A one-dimensional cluster A₂BC with contact forces

The real line holds two bosons A of mass 1, one particle B of mass 1 and one particle C of mass 4. H = Σpᵢ²/2mᵢ + Σgᵢⱼδ(xᵢ − xⱼ) over six pairs (ħ = 1), where g(AA) = −4, g(AB) = −2, g(AC) = −1 and g(BC) = −2. Is A₂BC stable, and where is the bottom E of its spectrum?

Decimal bounds, including those on the margin of stability, are rounded outwards (lower ones down, upper ones up). Percentages come from the printed bounds.

A pair of reduced mass μ has the cusp exp(−κ|x|), with κ = −μg: κ(AA) = 4 × 1/2 = 2, κ(AB) = 2 × 1/2 = 1, κ(AC) = 1 × 4/5 = 4/5 and κ(BC) = 2 × 4/5 = 8/5. So A₂ is bound at −½ × 2 × 4 = −4, AB is bound at −½ × 1 × 2 = −1, AC is bound at −½ × 4/5 × 1 = −2/5 and BC is bound at −½ × 8/5 × 2 = −8/5.

Hall–Post: the internal kinetic energy is the sum of the pairs' relative ones with weights (mᵢ + mⱼ)/7, and each weight divides that pair's energy. That gives E ≥ −4/(2/7) − 2 × 1/(2/7) − 2 × (2/5)/(5/7) − (8/5)/(5/7) = −609/25 = −24.3600.

Barta: E is at least the least Hψ/ψ of any positive ψ. The product ψ of the six cusps cancels every δ, and decays in each gap at the rate a = Σκ of the pairs spanning it. With vᵢ = −∂ᵢ ln ψ/mᵢ, the six orderings up to reflection have
ordering | a | v | Hψ/ψ = −Σ½mv² | probability
AABC | 19/5, 18/5, 16/5 | −19/5, 1/5, 2/5, 4/5 | −361/50 − 1/50 − 2/25 − 32/25 = −43/5 | 513/2264
AACB | 19/5, 18/5, 18/5 | −19/5, 1/5, 0, 18/5 | −361/50 − 1/50 − 162/25 = −343/25 | 57/283
ABAC | 19/5, 27/5, 16/5 | −19/5, −8/5, 11/5, 4/5 | −361/50 − 32/25 − 121/50 − 32/25 = −61/5 | 171/1132
ABCA | 19/5, 27/5, 19/5 | −19/5, −8/5, 2/5, 19/5 | −361/50 − 32/25 − 8/25 − 361/50 = −401/25 | 36/283
ACAB | 19/5, 27/5, 18/5 | −19/5, −2/5, 9/5, 18/5 | −361/50 − 8/25 − 81/50 − 162/25 = −391/25 | 38/283
BAAC | 18/5, 27/5, 16/5 | −18/5, −9/5, 11/5, 4/5 | −162/25 − 81/50 − 121/50 − 32/25 = −59/5 | 361/2264
The least value, in ABCA, proves E ≥ −401/25 = −16.0400. The probabilities go as 1/Πa, and averaging gives E ≤ −35593/2830 ≤ −12.5770.

The v need not be a gradient. Squaring ∂ᵢ + mᵢvᵢ proves E ≥ −max Σ½mv² whenever the separation speeds of two neighbours, before and after their exchange, add up to at least −2g: 8 for AA, 4 for AB, 2 for AC and 4 for BC. The optimum rounds to this, with v reversed and negated in mirror images.
ordering | v | Σ½mv²
AABC | −4.47, −0.47, 0.23, 1.18 | 12.91215
AACB | −3.92, 0.08, 0.16, 3.21 | 12.88965
ABAC | −4.04, −1.63, 1.67, 1 | 12.8837
ABCA | −3.56, −1.52, 0.48, 3.15 | 12.91405
ACAB | −3.3, −0.42, 1.5, 3.46 | 12.9086
BAAC | −3.72, −2.13, 1.87, 0.99 | 12.8963
In AACB, for instance, AA has 2 × 4 = 8, AC has 0.08 + 1.92 = 2 with ACAB and CB has 3.05 + 0.95 = 4 with AABC. Hence E ≥ −12.91405.

For an upper bound, let the rate in a gap depend freely on the two groups that it separates: a = 3.8 for A–ABC, 3.5 for B–A₂C, 3.8 for C–A₂B, 4 for A₂–BC and 5.4 for AB–AC.
ordering | probability | v | Σ½mv² | contacts Σga
AABC | 0.1932 | −3.8, −0.2, 0.2, 0.95 | 9.065 | −15.2 − 8 − 7.6 = −30.8
AACB | 0.2098 | −3.8, −0.2, 0.125, 3.5 | 13.40 | −15.2 − 4 − 7 = −26.2
ABAC | 0.1431 | −3.8, −1.6, 1.6, 0.95 | 11.59 | −7.6 − 10.8 − 3.8 = −22.2
ABCA | 0.1431 | −3.8, −1.6, 0.4, 3.8 | 16.04 | −7.6 − 10.8 − 3.8 = −22.2
ACAB | 0.1554 | −3.8, −0.4, 1.9, 3.5 | 15.47 | −3.8 − 5.4 − 7 = −16.2
BAAC | 0.1554 | −3.5, −1.9, 1.6, 0.95 | 11.02 | −7 − 21.6 − 3.8 = −32.4
The unrounded entries give E ≤ −12.7225, and sums of 3, 8 and 24 such functions, with identical particles told apart and then symmetrized, give −12.7512, −12.7961 and −12.8092 (1.0 s).

Against E ≤ −12.8092, relative gaps are 90% for Hall–Post, 25% for Barta and 0.71% for the unrounded v, whose bound is −12.9007 (20 ms). Uncertified, the optimum's multipliers (and the trial state) give probability 0.225 (0.216) to AACB, 0.153 (0.175) to AABC and 0.174 (0.164) to ACAB, the trial state's three likeliest orderings, while ⟨δ⟩ is 2.41 (2.40) for AA, 1.90 (1.88) for AB, 1.97 (1.98) for AC and 2.30 (2.27) for BC.

The same bound on the fragments gives thresholds of at least −7.5327 for C + A₂B, at least −5.7232 for B + A₂C, −28/5 for A₂ + BC, at least −3.9373 for A + ABC and −7/5 for AB + AC. So A₂BC is stable, by at least 5.2765, or about 41% of |E|.